The π population of C3 in terephthalonitrile from energy bounds alone

Terephthalonitrile, C₈H₄N₂, has the SMILES N#Cc1ccc(C#N)cc1, whose order numbers its heavy atoms. It is held planar, with these (y, z) in Å and their images under y → −y and z → −z: N1 (0, 3.99), C2 (0, 2.83), C3 (0, 1.40), C4 (−1.22, 0.69). Hydrogens lie on the outer bisectors, with C–H = 1.09 Å. Ĥ is the Coulomb Hamiltonian of 8 of its 10 valence π electrons (58 electrons in all are frozen) in 9 orbitals: π₂² π₃² π₄² π₅² of Hartree–Fock (RHF) in 6-31G, and the 5 virtual π combinations closest to the STO-3G space. Its rounded integrals define a finite-basis problem, not the continuum one. Energies are in mEh, with totals counted from E(RHF) = −413.994 Eh. The Fock levels are π₂ −537 (22% each on C2 and C7), π₃ −482 (22% each on N1 and N8), π₄ −393, π₅ −371 (24% each on C3 and C6), π₆ 98 (21% each on C3 and C6), π₇ 185, π₈ 263 (18% each on C2 and C7), π₉ 364 (22% each on C2 and C7) and π₁₀ 447 (16% each on C3 and C6). Percentages are uncertified weights of orbitals on atoms and, below, of vectors in excitations i → a of the RHF determinant (only the largest are listed).

ψ is the lowest of 1402 ¹Ag states (in D₂h), and A is the π population of C3, the number of electrons in its atomic orbital, averaged over its D₂h images. Operators are projected on these states. Atomic orbitals are the valence STO-3G functions, projected on all valence π orbitals, inactive ones included, and Löwdin-orthogonalized. Enclose ⟨A⟩ in ψ from the concavity of the lowest energy of Ĥ + λA, using a sharp floor under the second level and these trial states, found anew at each λ in fixed orbitals: configuration interaction truncated by excitation rank. Bounds are rounded outwards. Widths are taken from the printed bounds; other table entries, intermediate steps and diagnostics use unrounded values.

As exceptions, the worked example's bounds on ⟨A⟩, its δ, each λ* and ratios quoted in the text come from the printed numbers. The Ritz bound U is rounded up, and Temple's L down.

Shell by shell, RHF gives 0.3233 (frozen electrons) + 2×0.0903 (π₂) + 2×0.0165 (π₃) + 2×0.2441 (π₅) ≈ 1.025. A's spectrum lies between A₋ = 0.32 and A₊ = 2. With ψ as a trial state, the lowest ¹Ag level of Ĥ + λ(A − 1.03) obeys E₀(λ) ≤ E₀(0) + λ(⟨A⟩ − 1.03). So ⟨A⟩ is enclosed by a Ritz bound U ≥ E₀(0) and Temple's L = E − σ²/(β − E) ≤ E₀(±λ), where E and σ are a trial state's mean energy and spread. β is the second level (at λ = 0, 34% π₃ → π₆) rounded down, and is proved by an untimed Cholesky factorization after lifting the lowest state. λ is in mEh.

CISDT (286 functions) has U = −87.4. At λ = 500, L = −140.05 − 98.558²/(147 + 140.05) ≈ −173.9, so ⟨A⟩ ≥ 1.03 + (−173.9 + 87.4)/500 ≈ 0.85. At λ = −500, L = −127.28 − 96.439²/(136 + 127.28) ≈ −162.7, so ⟨A⟩ ≤ 1.03 + (−87.4 + 162.7)/500 ≈ 1.19.
λ | E | σ | β | L | ⟨A⟩
−2000 | −898.1 | 311 | −805 | −1940.7 | ≤ 1.96
−1000 | −253.2 | 112 | −94 | −331.3 | ≤ 1.28
−500 | −127.3 | 96.4 | 136 | −162.7 | ≤ 1.19
−200 | −93.4 | 98.9 | 225 | −124.2 | ≤ 1.22
−100 | −88.7 | 99.6 | 241 | −118.8 | ≤ 1.35
0 | −87.5 | 99.9 | 248 | −117.3 | –
100 | −90.0 | 99.8 | 244 | −119.9 | ≥ 0.70
200 | −96.4 | 99.5 | 231 | −126.6 | ≥ 0.83
500 | −140.0 | 98.6 | 147 | −173.9 | ≥ 0.85
1000 | −294.1 | 115 | −88 | −358.4 | ≥ 0.75
2000 | −819.6 | 182 | −692 | −1079.6 | ≥ 0.53

Summed over excited states, the uncertified curvature −E₀″(0) is χ = 2×0.171²/435 (36% π₅ → π₈) + 2×0.0922²/573 (9.7% π₃ π₄ → π₇ π₈) + 2×0.0895²/665 (15% π₄² → π₇²) + 2×0.165²/741 (14% π₅ → π₁₀) + … ≈ 0.000367. If the uncertainty δ = U − L(0) = 29.9 and χ stayed constant, ±λ would give a width of 2δ/λ + χλ, which is least, 0.30, at λ* = √(59.8/0.000367) ≈ 400. Of the actual 0.34, rounding aside, about 57% comes from curvature, 35% from the errors of L and the rest from the error of U.

For each trial space, trying round λ in a range set by λ*, the excitation gap and A's spread, and with the width in units of 0.00195, the distance from RHF's 1.02509 to the uncertified true 1.02314:
trial | dimension | ms each | δ | λ* | best λ tried | lower | upper | width
RHF | 1 | <0.1 | 330 | 1300 | ±500 | A₋ | A₊ | 860
CISD | 72 | 0.6 | 34 | 430 | ±500 | 0.79 | 1.24 | 230
CISDT | 286 | 4 | 30 | 400 | ±500 | 0.85 | 1.19 | 170
CISDTQ | 734 | 39 | 1.7 | 96 | ±100 | 0.985 | 1.059 | 38
CISDTQ5 | 1138 | 130 | 1.1 | 77 | ±100 | 0.993 | 1.053 | 31
CISDTQ56 | 1351 | 220 | 0.023 | 11 | ±10 | 1.0189 | 1.0273 | 4.3

From CISDT to CISDTQ56, δ shrinks 1300-fold and the width 40-fold. Of the uncertified shift, −0.00195, changes of occupation (chiefly π₃ −0.053, π₄ −0.062, π₅ −0.076, π₆ +0.080 and π₇ +0.057) supply 0.00015. The other −0.00210 is off-diagonal, A_pq times the density matrix, with its largest terms from π₂–π₅ (2×0.148×0.00690 ≈ 0.0020), π₆–π₉ (2×0.153×(−0.00661) ≈ −0.0020) and π₅–π₈ (2×0.0432×(−0.0112) ≈ −0.00097).